The anatomy of a DQG certificate for trans-diphosphene (HPPH) with its H1–P1–P2–H2 dihedral at 90°, (12e, 10o)

The model geometry is planar C2h, with these bond lengths in Å: P1–P2 2.03; P1–H1, P2–H2 1.44. Angle: H1–P1–P2 94°. Dihedral: H1–P1–P2–H2 180°. From there the two halves turn rigidly about P1–P2, until the dihedral H1–P1–P2–H2 is 90°. H is the Coulomb Hamiltonian of 12 electrons in the 10 natural orbitals of a ¹A CASSCF/cc-pVDZ solution, with 10 inner orbitals (5 a, 5 b) kept full. This finite model is defined by its integrals in double precision, and its lower bounds say nothing about the continuum.

Orbitals (C2 labels; main atomic weights):
1 (a): mainly s; P 3s 86%
2 (b): mixed; P 3s 72%, P 3p 21%
3 (a): σ(P1–P2); P 3p 95%
4 (b): σ(P–H); P 3p 55%, H 1s 44%
5 (a): σ(P–H); P 3p 59%, H 1s 39%
6 (b), 7 (a): nonbonding; P 3p 93%
8 (b): σ*(P–H, P–P); P 3p 70%, H 1s 29%
9 (a): σ*(P–H); P 3p 45%, H 1s 45%
10 (b): σ*(P1–P2); P 3p 56%, P 3s 23%

The determinant Φ with occupations |2222220000⟩ lies at −682.4970 hartree. E is H's lowest singlet eigenvalue, in millihartree (mEh) from there, and −E will be called the correlation energy. Which spin and symmetry blocks of the D, Q and G conditions carry the lower bound, and which squares hold its slack?

Energy bounds are rounded outwards (lower ones down, upper ones up). The gaps and percentages that follow come from the printed numbers, except the channels' shares in Φ and Ψ, which are rounded to add up to 100%.

⟨H⟩ is linear in the one- and two-electron density matrices (the moments), so its minimum under conditions that every state obeys is a lower bound, here certified in interval arithmetic. The minimizing moments are called the optimum. With annihilators a, occupations n = a†a and their total N, ⟨B†B⟩ ≥ 0 for any linear combination B of monomials aa (D), a†a† (Q) or a†a (G). The moments are spin-invariant, and obey the sum rules ⟨X(N − 12)⟩ = ⟨XS_z⟩ = 0 for X = 1 or a†a. So the 12 electrons form 21 singlet and 45 triplet pairs, and the 8 holes 10 and 18. The singlet operators are P(p,q) = (a_p↑a_q↓ + a_q↑a_p↓)/√2, P(p,p) = a_p↑a_p↓ and C(p,q) = (a†_p↑a_q↑ + a†_p↓a_q↓)/√2, and the triplets are represented by R(p,q) = a_p↑a_q↑ and M(p,q) = a†_p↑a_q↓. Each condition thus splits into a singlet and a triplet channel, which are matrices with a row for each operator.

Full CI (6,980 ¹A functions) gives a state Ψ with the leading weights |2222220000⟩ 0.488, |2222202000⟩ 0.452, |2222111100⟩ 0.0050, |2221211010⟩ 0.0040, |2221120110⟩ 0.0035, |2221102110⟩ 0.0032 and occupations 1.993, 1.991, 1.979, 1.969, 1.966, 1.040, 0.966, 0.037, 0.034, 0.026. With such a weight, Φ may lie well above the Hartree–Fock determinant, which would make relative gaps look smaller. Ψ proves E ≤ −137.6 and is numerically exact, so a lower bound's gap to that is its own slack. DQG gives E ≥ −165.4 in 2.0 s, a gap of 27.8 mEh, or 20% of the correlation energy.

The multipliers found write H − L = Σ w B†B, with L the bound and w ≥ 0 in mEh, up to the sum rules and the spin average. So in Φ the squares add up to −L = 165.4 mEh. These are the largest, with the leading terms of each normalized B (all such details are uncertified).
block | terms of B that annihilate Φ | its other terms | w | ⟨B†B⟩ in Φ | product
G singlet B | 0.33 C(8,9) − 0.32 C(3,10) + 0.32 C(9,8) + … | 0.16 C(7,6) − 0.06 C(7,4) − 0.05 C(10,3) − 0.04 C(9,6) + 0.03 C(8,3) + … | 1043 | 0.036 | 37.5
Q singlet A | 0.66 P†(1,1) + 0.56 P†(2,2) + 0.25 P†(5,5) + … | 0.16 P†(7,7) + 0.09 P†(8,8) + 0.07 P†(10,10) + 0.06 P†(9,9) − 0.04 P†(8,10) + … | 407 | 0.043 | 17.5
G singlet B | 0.55 C(5,8) + 0.49 C(4,9) − 0.34 C(3,10) + … | 0.12 C(7,6) + 0.08 C(8,5) + 0.07 C(9,4) − 0.07 C(7,2) − 0.05 C(10,3) + … | 483 | 0.036 | 17.4
Q singlet A | 0.53 P†(6,6) − 0.32 P†(3,7) − 0.30 P†(3,5) + … | 0.52 P†(7,7) + … | 59.6 | 0.27 | 16.1
That is 54% of the sum.

In Ψ they add up to the gap, and the bound would be exact if every B annihilated Ψ. These are the largest there.
block | terms of B that annihilate Φ | its other terms | w | ⟨B†B⟩ in Ψ | product
G singlet B | 0.33 C(8,9) − 0.32 C(3,10) + 0.32 C(9,8) + … | 0.16 C(7,6) − 0.06 C(7,4) − 0.05 C(10,3) − 0.04 C(9,6) + 0.03 C(8,3) + … | 1043 | 0.0023 | 2.40
Q singlet A | 0.66 P†(1,1) + 0.56 P†(2,2) + 0.25 P†(5,5) + … | 0.16 P†(7,7) + 0.09 P†(8,8) + 0.07 P†(10,10) + 0.06 P†(9,9) − 0.04 P†(8,10) + … | 407 | 0.0030 | 1.22
G singlet A | 0.37 C(2,10) − 0.34 C(10,8) + 0.33 C(3,9) + … | −0.17 C(4,4) + 0.16 C(2,2) + 0.11 C(6,6) − 0.10 C(5,5) + 0.04 C(10,2) + … | 232 | 0.0051 | 1.18
G triplet B | 0.42 M(8,9) + 0.40 M(9,8) + 0.35 M(9,10) + … | 0.03 M(9,4) − 0.03 M(10,3) + 0.02 M(8,5) + 0.02 M(7,6) + 0.01 M(7,4) + … | 354 | 0.0031 | 1.10
That is 21% of the sum.

Each channel's share of those two sums, over all its squares before rounding, and the bound without it:
channel | rows | in Φ | in Ψ | E ≥ without it | factor on the gap
D singlet | 55 | 8% | 4% | −168.2 | ×1.10
D triplet | 45 | < 1% | < 1% | −165.4 | ×1.00
Q singlet | 55 | 31% | 20% | −198.1 | ×2.18
Q triplet | 45 | < 1% | 5% | −166.7 | ×1.05
G singlet | 100 | 51% | 51% | −741 | ×21.7
G triplet | 100 | 10% | 20% | −177.5 | ×1.44

Without the G singlet, the optimum violates G, for example on orbitals 3 [σ(P1–P2)], 8 [σ*(P–H, P–P)], 9 [σ*(P–H)] and 10 [σ*(P1–P2)]. Take B₁ = a†₃↑a₁₀↑, B₂ = a†₉↑a₈↑ and B₃ = a†₉↓a₈↓.
rounded mean of | Ψ | optimum
B₁†B₁ = (1−n₃↑)n₁₀↑ = n₁₀↑ − n₃↑n₁₀↑ | 0.006 | 0.205
B₂†B₂ = n₈↑(1−n₉↑) = n₈↑ − n₈↑n₉↑ | 0.018 | 0.073
B₃†B₃ = n₈↓(1−n₉↓) = n₈↓ − n₈↓n₉↓ | 0.018 | 0.073
B₁†B₂ = a†₁₀↑a₃↑a†₉↑a₈↑ = −a†₉↑a†₁₀↑a₈↑a₃↑ | 0.000 | 0.164
B₁†B₃ = a†₁₀↑a₃↑a†₉↓a₈↓ = −a†₉↓a†₁₀↑a₈↓a₃↑ | 0.000 | 0.138
B₂†B₃ = a†₈↑a₉↑a†₉↓a₈↓ = −a†₈↑a†₉↓a₉↑a₈↓ | 0.004 | −0.110
For B = B₁ − B₂ − B₃, the last column gives ⟨B†B⟩ = 0.205 + 0.073 + 0.073 − 2×0.164 − 2×0.138 − 2×0.110 = −0.473, against 0.050 in Ψ.

Without the Q singlet, the optimum violates Q, for example on orbitals 3 [σ(P1–P2)] and 6, 7 [nonbonding]. Take B₁ = a†₇↑a†₇↓, B₂ = a†₆↑a†₆↓ and B₃ = a†₃↑a†₃↓.
rounded mean of | Ψ | optimum
B₁†B₁ = (1−n₇↑)(1−n₇↓) = 1 − n₇↑ − n₇↓ + n₇↑n₇↓ | 0.506 | 0.453
B₂†B₂ = (1−n₆↑)(1−n₆↓) = 1 − n₆↑ − n₆↓ + n₆↑n₆↓ | 0.469 | 0.417
B₃†B₃ = (1−n₃↑)(1−n₃↓) = 1 − n₃↑ − n₃↓ + n₃↑n₃↓ | 0.005 | 0.008
B₁†B₂ = a₇↓a₇↑a†₆↑a†₆↓ = a†₆↑a†₆↓a₇↓a₇↑ | −0.486 | −0.445
B₁†B₃ = a₇↓a₇↑a†₃↑a†₃↓ = a†₃↑a†₃↓a₇↓a₇↑ | 0.006 | −0.076
B₂†B₃ = a₆↓a₆↑a†₃↑a†₃↓ = a†₃↑a†₃↓a₆↓a₆↑ | −0.005 | −0.080
For B = B₁ + B₂ + B₃, the last column gives ⟨B†B⟩ = 0.453 + 0.417 + 0.008 − 2×0.445 − 2×0.076 − 2×0.080 = −0.324, against 0.010 in Ψ.

Without the G triplet, the optimum violates G, for example on orbitals 8 [σ*(P–H, P–P)] and 9 [σ*(P–H)]. Take B₁ = a†₉↑a₈↓ and B₂ = a†₈↑a₉↓.
rounded mean of | Ψ | optimum
B₁†B₁ = n₈↓(1−n₉↑) = n₈↓ − n₈↓n₉↑ | 0.014 | 0.003
B₂†B₂ = (1−n₈↑)n₉↓ = n₉↓ − n₈↑n₉↓ | 0.012 | 0.002
B₁†B₂ = a†₈↓a₉↑a†₈↑a₉↓ = −a†₈↑a†₈↓a₉↓a₉↑ | −0.005 | −0.009
In the last column the cross term's size exceeds the Cauchy–Schwarz limit √(0.003×0.002) = 0.002. For B = B₁ + B₂, ⟨B†B⟩ = 0.003 + 0.002 − 2×0.009 = −0.013, against 0.016 in Ψ.

Without the D singlet, the optimum violates D, for example on orbitals 6, 7 [nonbonding] and 10 [σ*(P1–P2)]. Take B₁ = a₆↓a₆↑, B₂ = a₇↓a₇↑ and B₃ = a₁₀↓a₁₀↑.
rounded mean of | Ψ | optimum
B₁†B₁ = n₆↑n₆↓ | 0.510 | 0.511
B₂†B₂ = n₇↑n₇↓ | 0.472 | 0.471
B₃†B₃ = n₁₀↑n₁₀↓ | 0.004 | 0.010
B₁†B₂ = a†₆↑a†₆↓a₇↓a₇↑ | −0.486 | −0.457
B₁†B₃ = a†₆↑a†₆↓a₁₀↓a₁₀↑ | −0.001 | −0.035
B₂†B₃ = a†₇↑a†₇↓a₁₀↓a₁₀↑ | 0.001 | −0.030
For B = B₁ + B₂ + B₃, the last column gives ⟨B†B⟩ = 0.511 + 0.471 + 0.010 − 2×0.457 − 2×0.035 − 2×0.030 = −0.052, against 0.014 in Ψ.

Without the Q triplet, the optimum violates Q, for example on orbitals 3 [σ(P1–P2)], 4 [σ(P–H)] and 6, 7 [nonbonding]. Take B₁ = a†₆↑a†₇↑ and B₂ = a†₃↑a†₄↑.
rounded mean of | Ψ | optimum
B₁†B₁ = (1−n₆↑)(1−n₇↑) = 1 − n₆↑ − n₇↑ + n₆↑n₇↑ | 0.007 | 0.011
B₂†B₂ = (1−n₃↑)(1−n₄↑) = 1 − n₃↑ − n₄↑ + n₃↑n₄↑ | 0.000 | 0.004
B₁†B₂ = a₇↑a₆↑a†₃↑a†₄↑ = a†₃↑a†₄↑a₇↑a₆↑ | 0.000 | −0.014
In the last column the cross term's size exceeds the Cauchy–Schwarz limit √(0.011×0.004) = 0.007. For B = B₁ + B₂, ⟨B†B⟩ = 0.011 + 0.004 − 2×0.014 = −0.013, against 0.007 in Ψ.

Dropping a single symmetry block of G gives these lower bounds, and factors on the gap.
symmetry | rows | singlet | triplet
A | 50 | −208.9 (×2.56) | −171.3 (×1.21)
B | 50 | −724 (×21.1) | −175.0 (×1.35)